One electron on the bare nuclei of acetic acid

The 8 nuclei of C₂H₄O₂ are fixed by this idealized Z-matrix, in bohr and degrees:
C1
C2 C1 2.8
O3 C2 2.3 C1 127
O4 C2 2.55 C1 112 O3 180
H5 C1 2.05 C2 109 O3 0
H6 C1 2.05 C2 110 O3 120
H7 C1 2.05 C2 110 O3 −120
H8 O4 1.85 C2 104 C1 180
One nonrelativistic electron in ℝ³ has H = −½Δ − Σ Zᵢ/rᵢ in atomic units. We enclose the deepest levels of this ion, C₂H₄O₂³¹⁺.

Bounds are rounded outwards (lower ones down, upper ones up). Percentages come from the printed numbers.

Near a nucleus Z, the other 7 attract by Φ + U₁ + U₂ + …, where the multipole Uₗ has the angular mean square (Mₗrˡ)²/(2l+1), so M₁ is the field. Its 1s level should be near e = −Z²/2 − Φ. Distances are shown rounded, but all sums use them unrounded.
C1: Φ = 6/2.8 + 8/4.57 + 8/4.44 + 3×1/2.05 + 1/5.97 ≈ 7.327, so e ≈ −25.327. The fields, 0.77 from C2, 0.41 from O4, 0.38 from O3, 0.24 from H5 and 3 more, combine to M₁ = 1.25; M₂ = 0.281 and M₃ = 0.214.
C2: Φ = 6/2.8 + 8/2.3 + 8/2.55 + 1/3.97 + 2×1/3.996 + 1/3.49 ≈ 9.797, so e ≈ −27.797. The fields, 1.5 from O3, 1.2 from O4, 0.77 from C1, 0.082 from H8 and 3 more, combine to M₁ = 0.506; M₂ = 0.794 and M₃ = 0.461.
O3: Φ = 6/4.57 + 6/2.3 + 8/4.22 + 1/4.85 + 2×1/5.87 + 1/4.19 ≈ 6.602, so e ≈ −38.602. The fields, 1.1 from C2, 0.45 from O4, 0.29 from C1, 0.057 from H8 and 3 more, combine to M₁ = 1.88; M₂ = 0.606 and M₃ = 0.226.
O4: Φ = 6/4.44 + 6/2.55 + 8/4.22 + 1/6.17 + 2×1/4.96 + 1/1.85 ≈ 6.705, so e ≈ −38.705. The fields, 0.92 from C2, 0.45 from O3, 0.30 from C1, 0.29 from H8 and 3 more, combine to M₁ = 1.59; M₂ = 0.446 and M₃ = 0.194.

Cutting space into disjoint balls and their exterior, with Neumann conditions, lowers every level. For a nucleus alone in a ball of radius d, the slopes of hydrogen's regular s and p solutions at Zd give floors, in units of Z²: O (d = 1) has its first two levels above −0.501×64 and −0.159×64; C (d = 0.8) has its first two levels above −0.509×36 and −0.193×36; H (d = 0.6) has no level under −2.557. In C2's ball the others attract by at most Σ Z/(distance − 0.8) ≈ 6/2 + 8/1.5 + 8/1.75 + 1/3.17 + 2×1/3.20 + 1/2.69, which rounds up to 14.3. The exterior's potential is harmonic, so it is lowest on some ball's surface. For each ball, here are that attraction, the floors under its first two levels, and the floor under the potential on its surface.
ball | others | first | second | surface
C1 | 10.0 | −28.4 | −17.0 | −17.5
C2 | 14.3 | −32.7 | −21.3 | −21.8
O3 | 9.8 | −41.9 | −20.0 | −17.8
O4 | 10.0 | −42.1 | −20.2 | −18.0
H8 (the worst H) | 12.4 | −15.0 | – | −14.1
So at most 4 levels lie under ρ = −21.8, set by C2's surface, and the ground energy is at least −42.1, against −512 for the united atom.

With that count, Temple's lower bound lies about σ²/(−21.8 − e) under the energy of a trial function with variance σ². A plain 1s has σ² ≈ M₁²/Z² + 9M₂²/2Z⁴ + 45M₃²/Z⁶. The factor 1 + Σ Uₗ(1/(lZ²) + r/((l+1)Z)), over l ≤ L, cancels those multipoles and gains about 9M₁²/4Z⁴ + 15M₂²/2Z⁶ + 525M₃²/8Z⁸.
C1: σ² ≈ 1.25²/36 + 0.281²/288 + 0.214²/1037 ≈ 0.044, and with every remainder bounded it is at most 0.044, costing 0.044/3.53 = 0.012. Polarizing gains 0.0027 + 1.3×10⁻⁵ + 1.8×10⁻⁶, and leaves σ² ≤ 0.00061, 0.00015, 8.5×10⁻⁵ for L = 1, 2, 3.
C2: σ² ≈ 0.506²/36 + 0.794²/288 + 0.461²/1037 ≈ 0.0095, and with every remainder bounded it is at most 0.0098, costing 0.0098/6.00 = 0.0016. Polarizing gains 0.00044 + 0.00010 + 8.3×10⁻⁶, and leaves σ² ≤ 0.0026, 0.00030, 3.7×10⁻⁵ for L = 1, 2, 3.
O3: σ² ≈ 1.88²/64 + 0.606²/910 + 0.226²/5825 ≈ 0.056, and with every remainder bounded it is at most 0.056, costing 0.056/16.8 = 0.0033. Polarizing gains 0.0019 + 1.1×10⁻⁵ + 2.0×10⁻⁷, and leaves σ² ≤ 0.00059, 4.5×10⁻⁵, 3.2×10⁻⁵ for L = 1, 2, 3.
O4: σ² ≈ 1.59²/64 + 0.446²/910 + 0.194²/5825 ≈ 0.040, and with every remainder bounded it is at most 0.040, costing 0.040/16.9 = 0.0024. Polarizing gains 0.0014 + 5.7×10⁻⁶ + 1.5×10⁻⁷, and leaves σ² ≤ 0.00031, 2.5×10⁻⁵, 1.7×10⁻⁵ for L = 1, 2, 3.

Lehmann's method treats the 4 functions together: if (H−λ)(H−ρ) is negative on the span of m of them, m levels lie between λ and ρ. Terms between sites are bounded by Cauchy–Schwarz. This and Ritz's upper bounds take 0.4 s of interval arithmetic. The table has each level's enclosure without polarization, its widths before rounding as L grows, and the best enclosure.
level | near | L=0 | widths at L=1, 2, 3 | best | width/Φ
1 | O4 | [−38.7076, −38.7052] | 2×10⁻⁵, 1×10⁻⁶, 8×10⁻⁷ | [−38.7066098, −38.7066088] | 1×10⁻⁵%
2 | O3 | [−38.6050, −38.6016] | 3×10⁻⁵, 2×10⁻⁶, 2×10⁻⁶ | [−38.603578, −38.603575] | 5×10⁻⁵%
3 | C2 | [−27.7985, −27.7968] | 0.0004, 5×10⁻⁵, 7×10⁻⁶ | [−27.797372, −27.797363] | 9×10⁻⁵%
4 | C1 | [−25.340, −25.327] | 0.0002, 4×10⁻⁵, 2×10⁻⁵ | [−25.32999, −25.32996] | 0.0004%

The O levels spread over at least 0.103, from O4 up to O3. The C levels spread over at least 2.46, from C2 up to C1. To more digits C1's e is in [−25.3272301, −25.3272300], so level 4 lies between 0.00272 and 0.00276 below it. The balls' −42.1 was 8.8% too low.